A sum of squares for a Heisenberg magnet on a tree of six sites

Site i has spin sᵢ and spin vector Sᵢ (ħ = 1). Enclose the lowest eigenvalue E₀ of
  (a) H = S₁·S₂ + S₂·S₃ + S₂·S₄ + S₄·S₅ + S₄·S₆, with all spins 1/2
  (b) H = 3S₁·S₂ + 3S₂·S₃ + 2S₂·S₄ + 3S₄·S₅ + 3S₄·S₆, with all spins 1/2

Bounds are rounded outwards (lower ones down, upper ones up). Percentages come from the rounded numbers as printed.

(a) The aim is to write the energy as a constant plus squares A†A, whose means cannot be negative. Write [i j] for 4Sᵢ·Sⱼ. For spins ½, [i j]² = 3 − 2[i j] and [i j][j k] + [j k][i j] = 2[i k]. H is unchanged by the site permutations (1 5 3 6)(2 4) and (1 3). Average the ground state over the group that these generate, and write ≃ between operators that then have equal means. Let K = 4H ≃ 4[1 2] + [2 4], and take
  A₁ = 21 + 2[2 4] + 3[2 5] − 3[2 6] + 5[4 5] + 5[4 6]
    A₁² = 657 + 76[2 4] + 128[2 5] − 124[2 6] + 172[4 5] + 148[4 6] + 32[5 6] + 30[2 5][4 6] − 30[2 6][4 5] ≃ 657 + 76[2 4] + 4[1 4] + 320[1 2] + 32[1 3]
Let W = A₁², and compare it with the energy term by term:
operator | coefficient in W | in 80K
[1 2] | 320 | 320
[2 4] | 76 | 80
[1 4] | 4 | 0
[1 3] | 32 | 0
1 | 657 | 0
So 80K ≃ W − 657 + 4[2 4] − 4[1 4] − 32[1 3]. As ⟨W⟩ ≥ 0 and each bracket is −3 or 1, 4E₀ ≥ (−657 − 12 − 4 − 32)/80 = −141/16 = −8.8125.

For an upper bound, take 2a − 2b − c, where a = (1,2)(3,5)(4,6), b = (1,6)(2,3)(4,5), c = (1,5)(2,4)(3,6) are products of singlets (↑↓ − ↓↑)/√2. Between two of them, Sᵢ·Sⱼ is −3/4 or 3/4 times the overlap if their bonds link i to j in an odd or even number of steps, and otherwise 0. So
  ⟨a|H|a⟩ = (3/4)(−1 − 1) = −3/2
  ⟨a|b⟩ = −1/4, ⟨a|H|b⟩ = (−3/16)(−1 − 1 − 1 − 1 − 1) = 15/16
  ⟨a|c⟩ = −1/4, ⟨a|H|c⟩ = (−3/16)(−1 − 1 − 1 − 1 − 1) = 15/16
  ⟨b|H|b⟩ = (3/4)(−1 − 1) = −3/2
  ⟨b|c⟩ = 1/4, ⟨b|H|c⟩ = (3/16)(−1 − 1 − 1 − 1 − 1) = −15/16
  ⟨c|H|c⟩ = (3/4)(−1) = −3/4
and ⟨H⟩ = [4·(−3/2) − 8·(15/16) − 4·(15/16) + 4·(−3/2) + 4·(−15/16) − 3/4]/[4 − 8·(−1/4) − 4·(−1/4) + 4 + 4·(1/4) + 1] = −111/52 ≤ −2.1346.

Hence −2.2032 ≤ E₀ ≤ −2.1346, a gap of 3.2% of the trial energy's depth below the spectrum's mean (at 0). Numerically (uncertified) E₀ ≈ −2.1642, so the lower bound has 57% of the slack.

(b) Average as before. Let K = 4H ≃ 12[1 2] + 2[2 4], and take
  A₁ = 12 + [2 4] + 3[4 5] + 3[4 6]
    A₁² = 201 + 22[2 4] + 54[4 5] + 54[4 6] + 6[2 5] + 6[2 6] + 18[5 6] ≃ 201 + 22[2 4] + 108[1 2] + 12[1 4] + 18[1 3]
  A₂ = 3 + [1 2] − [1 4]
    A₂² = 15 + 4[1 2] − 8[1 4] − 2[2 4]
Let W = 5A₁² + 7A₂²:
operator | in W | in 48K
[1 2] | 5·108 + 7·4 = 568 | 576
[2 4] | 5·22 + 7·(−2) = 96 | 96
[1 4] | 5·12 + 7·(−8) = 4 | 0
[1 3] | 5·18 = 90 | 0
1 | 5·201 + 7·15 = 1110 | 0
So 48K ≃ W − 1110 + 8[1 2] − 4[1 4] − 90[1 3]. Thus 4E₀ ≥ (−1110 − 24 − 4 − 90)/48 = −307/12 ≥ −25.5834.

For an upper bound, take 3a − 3b − c − d, where a = (1,2)(3,5)(4,6), b = (1,6)(2,3)(4,5), c = (1,3)(2,4)(5,6), d = (1,5)(2,4)(3,6). So
  ⟨a|H|a⟩ = (3/4)(−3 − 3) = −9/2
  ⟨a|b⟩ = −1/4, ⟨a|H|b⟩ = (−3/16)(−3 − 3 − 2 − 3 − 3) = 21/8
  ⟨a|c⟩ = 1/4, ⟨a|H|c⟩ = (3/16)(−3 + 3 − 2 + 3 − 3) = −3/8
  ⟨a|d⟩ = −1/4, ⟨a|H|d⟩ = (−3/16)(−3 − 3 − 2 − 3 − 3) = 21/8
  ⟨b|H|b⟩ = (3/4)(−3 − 3) = −9/2
  ⟨b|c⟩ = −1/4, ⟨b|H|c⟩ = (−3/16)(3 − 3 − 2 − 3 + 3) = 3/8
  ⟨b|d⟩ = 1/4, ⟨b|H|d⟩ = (3/16)(−3 − 3 − 2 − 3 − 3) = −21/8
  ⟨c|H|c⟩ = (3/4)(−2) = −3/2
  ⟨c|d⟩ = 1/2, ⟨c|H|d⟩ = (3/8)(−2) = −3/4
  ⟨d|H|d⟩ = (3/4)(−2) = −3/2
and ⟨H⟩ = [9·(−9/2) − 18·(21/8) − 6·(−3/8) − 6·(21/8) + 9·(−9/2) + 6·(3/8) + 6·(−21/8) − 3/2 + 2·(−3/4) − 3/2]/[9 − 18·(−1/4) − 6·(1/4) − 6·(−1/4) + 9 + 6·(−1/4) + 6·(1/4) + 1 + 2·(1/2) + 1] = −213/34 ≤ −6.2647.

Hence −6.3959 ≤ E₀ ≤ −6.2647, a gap of 2.1% of the trial energy's depth below the spectrum's mean (at 0). Numerically E₀ ≈ −6.2720, so the lower bound has 94% of the slack.